Is there a gap in a qutrit chain with the moves 010 ↔ 121 and 101 ↔ 110?

Each site of an infinite chain has the states |0⟩, |1⟩, |2⟩, and H = Σhᵢ, where hᵢ acts on 3 consecutive sites as P₁ + P₂ + P₃, with orthogonal projectors on
P₁: 3|010⟩ − 2|121⟩
P₂: |101⟩ + 2|110⟩
P₃: the span of |021⟩, |112⟩
Bound Δ, the infimum of the positive spectrum over all finite defects and domain walls between zero-energy states.

All bounds are rounded outwards (lower ones down, upper ones up). The percentage width comes from the printed bounds.

The moves conserve the count N(1) − N(2). Up to period 3, the repeating patterns on which no term acts are 0, 1, 2, 02, 002, 012, 022 and 122.

Upper bounds. H maps a finite defect in such patterns only to other shapes and positions of it, and any positive level among these is at least Δ. A search of hundreds of defects for low levels gave these examples:
- …000 1021 000…, …000 12121 000… and …000 1201 000… form a closed class, which stays in place. On it 13H = [[22,−6,0], [−6,8,−6], [0,−6,9]]. Here the lowest level is (13 − √133)/13 ≤ 0.1129.
- …222 1001 000…, …222 10121 000… and …222 11021 000… form a closed class, which stays in place. On it 65H = [[45,−30,0], [−30,33,26], [0,26,117]]. Here the lowest level is (65 − 2√910)/65 ≤ 0.07181.
- …000 1001 222…, …000 12101 222…, …000 12110 222…, …000 1010 222…, …000 1100 222… and …000 1121 222… form a closed class, which stays in place. On it 65H = [[45,−30,0,0,0,0], [−30,33,26,0,0,0], [0,26,72,−30,0,0], [0,0,−30,103,26,−30], [0,0,0,26,52,0], [0,0,0,−30,0,85]]. Here the lowest level is at most 0.01700.

On 4 sites, h₁+h₂ splits the strings on which it acts into connected classes:
0010 0121 (and 5 more with this spectrum): [[9,−6], [−6,4]]/13, eigenvalues 0, 1
0021 (and 10 more with this spectrum): 1
0101 0110 1211: [[58,26,−30], [26,52,0], [−30,0,20]]/65, characteristic polynomial x(65x² − 130x + 56), eigenvalues 0, (65 − 3√65)/65, (65 + 3√65)/65
1010 1100 1121: [[58,26,−30], [26,52,0], [−30,0,85]]/65, characteristic polynomial (x − 1)(65x² − 130x + 36), eigenvalues (65 − √1885)/65, 1, (65 + √1885)/65
1011 1101 1110: [[1,2,0], [2,5,2], [0,2,4]]/5, eigenvalues 0, 3/5, 7/5

On 5 sites, h₁+h₂+h₃ has these lowest classes:
01001 01010 01100 01121 12101 12110: [[45,0,0,0,−30,0], [0,103,26,−30,0,−30], [0,26,52,0,0,0], [0,−30,0,85,0,0], [−30,0,0,0,33,26], [0,−30,0,0,26,72]]/65, eigenvalues 0.0170, 0.501, 0.860, 1.09, …
01012 01102 12112 (and 3 more with this spectrum): [[58,26,−30], [26,52,0], [−30,0,85]]/65, characteristic polynomial (x − 1)(65x² − 130x + 36), eigenvalues (65 − √1885)/65, 1, (65 + √1885)/65
01021 12010 12121: [[22,0,−6], [0,9,−6], [−6,−6,8]]/13, characteristic polynomial (x − 1)(169x² − 338x + 36), eigenvalues (13 − √133)/13, 1, (13 + √133)/13
10010 10121 11021: [[45,−30,0], [−30,33,26], [0,26,117]]/65, characteristic polynomial (x − 1)(65x² − 130x + 9), eigenvalues (65 − 2√910)/65, 1, (65 + 2√910)/65
10101 10110 11001 11010 11100 11121 11211: [[71,26,26,0,0,0,−30], [26,65,0,26,0,0,0], [26,0,52,0,0,0,0], [0,26,0,110,26,−30,0], [0,0,0,26,52,0,0], [0,0,0,−30,0,85,0], [−30,0,0,0,0,0,85]]/65, eigenvalues 0.281, 0.557, 0.867, 1.07, …
10112 11012 11102: [[6,2,0], [2,5,2], [0,2,4]]/5, eigenvalues 2/5, 1, 8/5

Lower bounds. Let εₘ be the least nonzero level of m consecutive terms with open ends. Terms more than 2 apart commute, so their products are ≥ 0, and ‖h‖ ≤ 1. Squaring the block and adding its translates, as Knabe did, then gives Δ ≥ (mεₘ − 2²)/(m − 2), which no length below makes positive. More flexibly, a semidefinite program makes Σᵢⱼhᵢhⱼ/(m − |i − j|) − γΣhᵢ/m + Y⊗1 − 1⊗Y ≥ 0 on the block, where Y acts on the excited states of m − 1 terms, within each class of strings that they connect. Over all translates Y cancels and only distant products are missing, so H² ≥ γH and Δ ≥ γ.
m | largest matrix | εₘ ≥ | in the class of | unknowns in Y | γ | seconds
3 | 7 | 0.0169 | 01001 | 29 | fails (≈ −0.82) | 0.08
4 | 13 | 0.0169 | 001001 | 173 | fails (≈ −0.49) | 0.2
5 | 29 | 0.0169 | 0001001 | 852 | 0.00439 | 4
6 | 64 | 0.0169 | 00001001 | 3959 | 0.01653 | 34

What mattered at m = 5. Each version of that inequality is limited by a worst block state (uncertified), whose products at distance 0, 1, … add up to about the best γ, in units of its energy. With Y = 0 it has 49, ≈0, 50, 1, <1% of its energy on successive terms, whereas Y forces equal shares.
version | % of its energy in the leading parts of h | products by distance | γ
Y = 0 | P₂: 50, P₃: 46, P₁: 4 | 1.000, −0.015, −1.538, ≈0, ≈0 | none
no products beyond distance 2 | P₂: 50, P₃: 32, P₁: 18 | 1.000, −0.009, −1.098 | none
full | P₁: 65, P₂: 19, P₃: 16 | 1.0000, −0.2673, −0.7596, 0.0170, 0.0143 | 0.00439

So 0.01653 ≤ Δ ≤ 0.01700, a width of 2.8% of the upper bound.